Do 5pσ and 5fφ cross in LiH³⁺?

An electron in ℝ³ has H = −½Δ − 3/r_A − 1/r_B in atomic units, with A and B fixed R apart. In ξ = (r_A+r_B)/R and η = (r_B−r_A)/R, the level 5pσ has axial angular momentum m = 0, 3 nodes in ξ and one node in η, and 5fφ has m = 3, one node in ξ and no node in η (the names are those of the united atom). Are their energies E(R) ever equal?

Bounds are rounded outwards (lower ones down, upper ones up). The column "apart by at least" and the percentage come from the printed bounds.

5pσ starts from charge 4's 5p as −8/25 − 0.05120R². 4sσ and 5pσ never cross, so at large R they end at −9/32 (n = 4 on A) and −9/50 (n = 5 on A), 5pσ with parabolic numbers n₁ = 3, n₂ = 1. There it is about −9/50 − 1/R + 5/R².
5fφ starts from charge 4's 5f as −8/25 + 0.003048R². At large R, 5fφ becomes A's n = 5 parabolic state with n₁ = 1, n₂ = 0, at −9/50. There it is about −9/50 − 1/R + 5/(2R²).
These series put 5pσ lower at small R and 5fφ lower at large R.

With E = −2p²/R², 2r_Ar_B(H−E) is the sum of X = −∂(ξ²−1)∂ + m²/(ξ²−1) + p²(ξ²−1) − 4Rξ on ξ > 1 and Y = −∂(1−η²)∂ + m²/(1−η²) + p²(1−η²) − 2Rη on |η| < 1. 5pσ pairs X's fourth eigenvalue α with Y's second β, and 5fφ the second with the lowest. As α + β grows with p and vanishes at the level, a level is above a trial energy exactly when its α + β > 0 there. On Laguerre and Legendre series, X and Y are diagonal plus a sum of squares. Dropping the squares beyond a cut gives exact floors under α and β, and zeroing the coefficients beyond it gives ceilings.
At R = 2 and p = 0.79, 5pσ has α ≤ −3.08 and β ≤ 3.00, so α + β ≤ −0.08; 5fφ has α ≥ −12.2 and β ≥ 12.3, so α + β ≥ 0.1. So 5pσ < −2(0.79/2)² < 5fφ.
At R = 3 and p = 1.16, 5pσ has α ≥ −3.4 and β ≥ 3.5, so α + β ≥ 0.1; 5fφ has α ≤ −12.8 and β ≤ 12.7, so α + β ≤ −0.1. So 5fφ < −2(1.16/3)² < 5pσ.
Hence they cross between 2 and 3. At 3, cuts at N Laguerre and L Legendre terms give:
N | L | 5fφ | 5pσ | apart by at least | time
5 | 3 | [−0.303, −0.301] | [−0.351, −0.289] | overlap | 10 ms
6 | 5 | [−0.3012, −0.3011] | [−0.2985, −0.2962] | 0.0026 | 10 ms
7 | 5 | [−0.30114, −0.30113] | [−0.29674, −0.29620] | 0.00439 | 10 ms
7 | 7 | [−0.30114, −0.30113] | [−0.29624, −0.29623] | 0.00489 | 10 ms

Bisecting [2, 3], with cuts that enclose each level to 1/30 of their difference before rounding:
R | 5pσ | 5fφ | lower | N, L (each the larger of the two levels')
2.5 | [−0.3045, −0.3044] | [−0.3057, −0.3056] | 5fφ | 7, 6
2.2 | [−0.3100, −0.3099] | [−0.3084, −0.3083] | 5pσ | 8, 6
2.4 | [−0.30625, −0.30623] | [−0.30659, −0.30657] | 5fφ | 7, 6
2.3 | [−0.30809, −0.30807] | [−0.30747, −0.30745] | 5pσ | 7, 6
2.35 | [−0.30716, −0.30715] | [−0.30702, −0.30701] | 5pσ | 7, 6
2.38 | [−0.30661, −0.30660] | [−0.30676, −0.30675] | 5fφ | 7, 6
2.36 | [−0.306969, −0.306968] | [−0.306931, −0.306929] | 5pσ | 7, 7
2.37 | [−0.306785, −0.306784] | [−0.306842, −0.306840] | 5fφ | 7, 7
2.365 | [−0.3068767, −0.3068763] | [−0.3068856, −0.3068854] | 5fφ | 7, 7
A crossing lies in [2.36, 2.365], a range of 0.21%. The product RE falls as R grows, by the virial theorem, so the energy there is between 2.365×(−0.30688)/2.36 ≥ −0.3076 and 2.36×(−0.30696)/2.365 ≤ −0.3063, using long cuts for 5pσ's floor at 2.365 and its ceiling at 2.36.

There, uncertified, 5pσ has kinetic energy 0.264, ⟨ξ⟩ = 3.35 and ⟨η⟩ = −0.05 in its eigenfunctions of X and Y, and 5fφ has 0.286, 4.40 and 0.13, so the slopes differ by 0.022/2.36 ≈ 0.0093.

Since RE falls, on a stretch [x, y] the difference 5pσ − 5fφ is at least (y × 5pσ's floor at y − x × 5fφ's ceiling at x)/y:
on [5.78, 6], (5.78×0.277 − 6×0.265)/6 ≥ 0.00184;
on [5.57, 5.78], (5.57×0.278 − 5.78×0.267)/5.78 ≥ 0.000899;
on [5.37, 5.57], (5.37×0.28 − 5.57×0.269)/5.57 ≥ 0.000946;
on [5.18, 5.37], (5.18×0.281 − 5.37×0.27)/5.37 ≥ 0.00105;
on [5, 5.18], (5×0.283 − 5.18×0.272)/5.18 ≥ 0.00116;
on [4.83, 5], (4.83×0.284 − 5×0.273)/5 ≥ 0.00134;
on [4.67, 4.83], (4.67×0.286 − 4.83×0.275)/4.83 ≥ 0.00152;
on [3, 3.027], (3×0.3011 − 3.027×0.2959)/3.027 ≥ 0.00251.
With 18 more such stretches, not shown, that excludes a crossing from 3 to 6.